Lower bounds from smaller clusters, for α p K⁻ K⁻ μ⁻

Five point charges move in continuous three-dimensional space, with H = Σ pᵢ²/2mᵢ + Σᵢ<ⱼ qᵢqⱼ/rᵢⱼ and ħ = 1. Particles 1 to 5 are α, p, K⁻, K⁻, μ⁻, with charges +2, +1, −1, −1, −1 and masses 35.28, 8.88, 4.672, 4.672, 1 in muon masses, so that energies are in muonic hartree. Only Coulomb forces act, and nothing decays. E is the bottom of the spectrum, at zero total momentum, with identical particles symmetric in space. Labels such as 13 name groups of particles. Bound E by splitting H.

Bounds are rounded outwards (lower ones down, upper ones up), with each ν in the sums over pairs rounded down. Gaps, and percentages of them, come from the printed numbers.

If H is split into pieces, E is at least the sum of their ground energies. An attraction −g/r with kinetic energy νk²/2, where the momentum k is conjugate to the separation, has the ground energy −g²/(2ν). An isolated pair has ν = 1/mᵢ + 1/mⱼ:
attracting pairs | g | ν | energy alone
13, 14 | 2 | 1/35.28 + 1/4.672 | −8.251
15 | 2 | 1/35.28 + 1 | −1.945
23, 24 | 1 | 1/8.88 + 1/4.672 | −1.531
25 | 1 | 1/8.88 + 1 | −0.4494

Drop the repulsions (12, 34, 35, 45) and divide each particle's kinetic energy equally among its attractions. Rounded down, the pairs get ν₁₃ = ν₁₄ = 0.1164; ν₁₅ = 0.5094; ν₂₃ = ν₂₄ = 0.1445; ν₂₅ = 0.5375, so E ≥ −½[2 × 4/0.1164 + 4/0.5094 + 2 × 1/0.1445 + 1/0.5375] ≥ −46.142. Better, particle 1 gives 0.5 to 13 and 0.5 to 14; 2 gives 0.5 to 23 and 0.5 to 24; 3 gives 0.82 to 13 and 0.18 to 23; 4 gives 0.82 to 14 and 0.18 to 24; 5 gives 0.67 to 15 and 0.33 to 25. Then ν₁₃ = ν₁₄ = 0.1896; ν₁₅ = 0.67; ν₂₃ = ν₂₄ = 0.09483; ν₂₅ = 0.33, and E ≥ −½[2 × 4/0.1896 + 4/0.67 + 2 × 1/0.09483 + 1/0.33] ≥ −36.143.

At zero total momentum p₁ can be eliminated, and any combination Σcₙpₙ with cⱼ − cᵢ = 1 (and c₁ = 0) is conjugate to the separation of i and j. A semidefinite program picks
k₁₃ = 0.24p₂ + p₃ + 0.087p₄ + 0.124p₅, ν₁₃ = 0.216
k₁₄ = 0.24p₂ + 0.087p₃ + p₄ + 0.124p₅, ν₁₄ = 0.216
k₁₅ = 0.033p₂ + 0.011p₃ + 0.011p₄ + p₅, ν₁₅ = 0.712
k₂₃ = −0.609p₂ + 0.391p₃ − 0.079p₄ − 0.122p₅, ν₂₃ = 0.1508
k₂₄ = −0.609p₂ − 0.079p₃ + 0.391p₄ − 0.122p₅, ν₂₄ = 0.1508
k₂₅ = −0.092p₂ − 0.01p₃ − 0.01p₄ + 0.908p₅, ν₂₅ = 0.367
To three decimals, Σνk² is 0.141p₂² + 0.242p₃² + 0.242p₄² + 1.026p₅² + 0.057p₂·p₃ + 0.057p₂·p₄ + 0.056p₂·p₅ + 0.057p₃·p₄ + 0.056p₃·p₅ + 0.056p₄·p₅, and twice the kinetic energy is 0.141p₂² + 0.242p₃² + 0.242p₄² + 1.028p₅² + 0.057p₂·p₃ + 0.057p₂·p₄ + 0.057p₂·p₅ + 0.057p₃·p₄ + 0.057p₃·p₅ + 0.057p₄·p₅. Unrounded, the latter minus the former is positive semidefinite. So E ≥ −½[2 × 4/0.216 + 4/0.712 + 2 × 1/0.1508 + 1/0.367] ≥ −29.322.

A triple can also keep part of a repulsion. Each takes a positive part of the kinetic form, which fixes its three ν (rounded here, with their shares of the isolated values; the rest of each is spent in triples that lack that pair). Its energy is at least inf (hφ)/φ for its Hamiltonian h and any φ > 0 (Barta). Here log φ is a polynomial of 255 terms in compactified distances, and Bernstein expansions verify the infimum. With optimized shares:
134: potential −0.96/r₁₃ − 0.96/r₁₄ + 1/r₃₄, with ν₁₃ = 0.09959 (41%), ν₁₄ = 0.09959 (41%), ν₃₄ = 0.13248 (31%). Its pair 13 alone would have −4.627, and the triple is above −4.7646.
135 (and likewise 145): potential −0.4/r₁₃ − 0.94/r₁₅ + 0.83/r₃₅, with ν₁₃ = 0.05338 (22%), ν₁₅ = 0.28909 (28%), ν₃₅ = 0.24882 (20%). Its pair 15 alone would have −1.528, and the triple is above −1.5403.
235 (and likewise 245): potential −0.09/r₂₃ − 0.335/r₂₅ + 0.17/r₃₅, with ν₂₃ = 0.02728 (8.4%), ν₂₅ = 0.21916 (20%), ν₃₅ = 0.10553 (8.7%). Its pair 25 alone would have −0.2560, and the triple is above −0.2602.
123 (and likewise 124): potential −0.64/r₁₃ − 0.91/r₂₃ + 0.96/r₁₂, with ν₁₃ = 0.08912 (37%), ν₂₃ = 0.18018 (55%), ν₁₂ = 0.01929 (14%). Its pair 13 alone would have −2.298, and the triple is above −2.3199.
125: potential −0.12/r₁₅ − 0.33/r₂₅ + 0.08/r₁₂, with ν₁₅ = 0.2127 (21%), ν₂₅ = 0.2580 (23%), ν₁₂ = 0.0022 (1.6%). Its pair 25 alone would have −0.2110, and the triple is above −0.2463.
No attraction goes to 234. So E ≥ −4.7646 − 2 × 1.5403 − 2 × 0.2602 − 2 × 2.3199 − 0.2463 ≥ −13.252.

From above, 300 correlated Gaussians give E ≤ −12.378, in ball arithmetic. Relative to that energy:
pieces | E ≥ | gap | seconds
pairs, equal shares | −46.142 | 273% | –
pairs, tuned shares | −36.143 | 192% | –
pairs, mixed momenta | −29.322 | 137% | 0.03
triples | −13.252 | 7.1% | 140
Thus −13.252 ≤ E ≤ −12.378, from the row for triples. Triples close 95% of the gap that pairs leave.

The rest is uncertified. The triples' own trial energies add up to −13.128, so up to about 14% of their gap comes from bounding them, and the rest from the splitting. With the repulsions dropped, the best triples would give about −28.4. In the Gaussian state the repulsion is 0.0264 (12), 3.95 (34) and 0.0264 (35, 45), or 24% of the pairs' gap of 16.944. Each triple's mean in that state exceeds its bound. The last column is the loss, relative to |E|, of the best splitting without that triple and its copies.
triple | mean | excess, over all copies | loss without it
134 | −4.4725 | 0.2921 | 32%
135 (×2) | −1.3906 | 0.2994 | 15%
235 (×2) | −0.2073 | 0.1058 | 1.3%
123 (×2) | −2.2590 | 0.1218 | 52%
125 | −0.1921 | 0.0542 | under 0.5%

The relaxations' optimal ⟨1/r⟩, beside the Gaussian state's:
pairs | coupling | pairs' optimum | triples' optimum | Gaussians
12 | +2 | dropped | 0.91 | 0.0132
13, 14 | −2 | 9.26 | 6.3 | 6.95
15 | −2 | 2.81 | 0.97 | 0.0132
23, 24 | −1 | 6.63 | 1.6 | 0.0132
25 | −1 | 2.72 | 1.4 | 0.899
34 | +1 | dropped | 2.7 | 3.95
35, 45 | +1 | dropped | 0.46 | 0.0132